Twelve spin-polarized electrons on Haldane's sphere at 2l = 23 with Coulomb repulsion in the n = 1 level

N = 12 spin-polarized electrons share the 24 orbitals of one Landau level on a sphere, a finite shell with l = 23/2. That is the value 2l = (7/3) N − 5 of Jain's ν = 3/7 state. With n_m the number of pairs of angular momentum 2l − m (m odd), and Haldane's pseudopotentials V_m as coefficients,
H = 0.4664 n₁ + 0.3658 n₃ + 0.2754 n₅ + 0.2351 n₇ + 0.2113 n₉ + 0.1957 n₁₁ + 0.1848 n₁₃ + 0.1771 n₁₅ + 0.1716 n₁₇ + 0.1679 n₁₉ + 0.1657 n₂₁ + 0.1648 n₂₃.
These are the rounded values for 1/r (in units of e²/εℓ) in the n = 1 Landau level, with r the chord in magnetic lengths ℓ and radius √(21/2). There is no neutralizing background. Bound the ground-state energy E.

Bounds are rounded outwards (lower ones down, upper ones up), and the certificate's constant down. Gaps come from the printed numbers, and the shares of the excess are rounded to sum to 100%.

The 12 numbers n_m ≥ 0 sum to 66. Spread evenly over the pair states they give 18.313, the mean energy of all 2,704,156 states. The occupations 001111110000000011111100 of the L_z orbitals give E ≤ 17.598. An unrestricted determinant (0.1 s) gives E ≤ 17.563. The best vector in 61,108 occupation states (10 s) gives E ≤ 17.419. Gaps to the best upper bound are given as shares of the 0.894 gained below that mean.

Minimizing ⟨H⟩ over mean n_m, under conditions that every state obeys, bounds E from below. The rank-k density multipole has the square G_k = 12 + 2 Σ R_k(m) n_m ≥ 0, where the 6j symbol in R_k(m) = 24(−1)^m{23/2 23/2 23−m; 23/2 23/2 k} makes it a polynomial in x = (23 − m)(24 − m)/287.5 − 1: R₁ = x, R₂ = (1725 x² + 6 x − 575)/1144.
With G₁ alone, the minimum 15.247 has n₇ ≈ 54.68 and n₉ = 351/31, where R₁ ≈ −0.054, −0.270 and G₁ = 0. Dually, with rounded multipliers, every V_m ≥ 0.2410 + 0.1104 R₁, and Σ R_k n_m ≥ −6, so E ≥ 66·0.2410 − 6·0.1104 ≥ 15.243.
With G₁ and G₂ alone, the minimum 16.547 has n₁ ≈ 0.665, n₅ ≈ 49.45 and n₂₃ ≈ 15.88, where R₂ ≈ 0.372, −0.447, 1.000 and G₁ = G₂ = 0. Dually, again with rounded multipliers, every V_m ≥ 0.2775 + 0.2039 R₁ + 0.0911 R₂, so E ≥ 66·0.2775 − 6·0.2950 ≥ 16.545.
With G₁, …, G₃ alone, the minimum 17.114 has n₁ ≈ 6.97, n₅ ≈ 34.15, n₁₃ ≈ 6.58 and n₁₅ ≈ 18.30, where R₃ ≈ −0.026, −0.279, 0.345, 0.079 and G₁ = G₂ = G₃ = 0.
With G₁, …, G₆ alone, the minimum 17.118 has n₁ ≈ 7.06, n₅ ≈ 33.78, n₁₃ ≈ 9.96, n₁₅ ≈ 14.24 and n₂₃ ≈ 0.948, where R₆ ≈ −0.451, −0.046, 0.158, −0.266, 1.000 and G₁ = G₂ = G₃ = G₆ = 0.
Each row gives the bound, and the multipole that its minimum violates most, both from unrounded n_m.
conditions | E ≥ | gap | worst multipole | time
G_k, k ≤ 1 | 15.247 | 243% | G₂ = −51 | <1 ms
G_k, k ≤ 2 | 16.547 | 98% | G₇ = −51 | <1 ms
G_k, k ≤ 3 | 17.114 | 34% | G₇ = −19 | <1 ms
G_k, k ≤ 4 | 17.114 | 34% | G₇ = −19 | 1 ms
G_k, k ≤ 5 | 17.114 | 34% | G₇ = −19 | 1 ms
G_k, k ≤ 6 | 17.118 | 34% | G₇ = −23 | 2 ms
G_k, k ≤ 8 | 17.166 | 28% | G₁₃ = −17 | 2 ms
G_k, k ≤ 10 | 17.166 | 28% | G₁₃ = −17 | 3 ms
G_k, k ≤ 12 | 17.166 | 28% | G₁₃ = −17 | 4 ms
G_k, k ≤ 16 | 17.174 | 27% | all ≥ 0 | 5 ms
Onsager's choice, subtracting the potential's own multipole expansion, gives 16.068 (gap 151%).

A rounded certificate for the full linear program subtracts
0.0972 G₁ + 0.0462 G₂ + 0.0124 G₃ + 0.0026 G₆ + 0.003 G₇ + 0.0012 G₈ + 0.0003 G₁₂ + 0.0007 G₁₃ + 0.0004 G₁₄
from H, leaving the constant −1.96800 and pair energies ≥ 0.28999. So E ≥ 66·0.28999 − 1.96800 ≥ 17.171. The best trial state's excess of 0.248 over that sits, by unrounded values, in n₃ (37%), G₂ (22%), G₃ (15%), G₇ (9%), G₆ (7%) and G₈ (4%), with the other 6% in smaller terms. The unrounded certificate, which isn't printed, proves the stronger 17.174.

For cubic O, O†O + OO† has no three-body part, so it constrains the n_m too. Its positivity for O = a†a†a† (T1: 30 blocks up to 4×4, 50 ms) gives 17.303 (gap 13%). Adding O = a†a†a (T2: 34 blocks up to 12×12, 0.1 s) gives 17.350 (gap 7.7%). In all, 17.350 ≤ E ≤ 17.419, with the lower bound from the run with T2, whose own certificate isn't printed.

The mean n_m for m ≤ 19 at each optimum, and the structure factor from all the unrounded n_m (uncertified):
m | x | spread evenly | linear program | + T1, T2 | best trial
1 | 0.76 | 10.76 | 8.85 | 7.87 | 7.35
3 | 0.46 | 9.80 | 0 | 5.78 | 8.24
5 | 0.19 | 8.85 | 22.29 | 14.01 | 10.95
7 | −0.05 | 7.89 | 5.97 | 10.50 | 11.36
9 | −0.27 | 6.93 | 12.28 | 7.71 | 7.57
11 | −0.46 | 5.98 | 2.91 | 4.99 | 5.19
13 | −0.62 | 5.02 | 0 | 3.34 | 3.70
15 | −0.75 | 4.07 | 3.74 | 3.01 | 3.15
17 | −0.85 | 3.11 | 3.05 | 3.18 | 3.04
19 | −0.93 | 2.15 | 3.63 | 3.01 | 2.75
G_k/12 for k = 1, …, 12, linear program: 0, 0, 0, 2.39, 0.57, 0, 0, 0, 1.07, 2.10, 1.49, 0.
+ T1, T2: 0.00, 0.06, 0.23, 1.66, 0.60, 0.40, 0.35, 0.60, 0.88, 0.96, 0.80, 0.58.
Best trial: 0.00, 0.10, 0.24, 1.47, 0.52, 0.59, 0.59, 0.78, 0.67, 0.65, 0.60, 0.63.

Adding ⟨H⟩ ≤ 17.419 and extremizing each quantity proves that every ground state has 6.03 ≤ ⟨n₁⟩ ≤ 9.27, 4.36 ≤ ⟨n₃⟩ ≤ 10.96, 7.17 ≤ ⟨G₄⟩ ≤ 22.50 and G₁ ≤ 0.716. As L(L + 1) = 143.75 G₁, its angular momentum is L ≤ 9, out of a possible 72.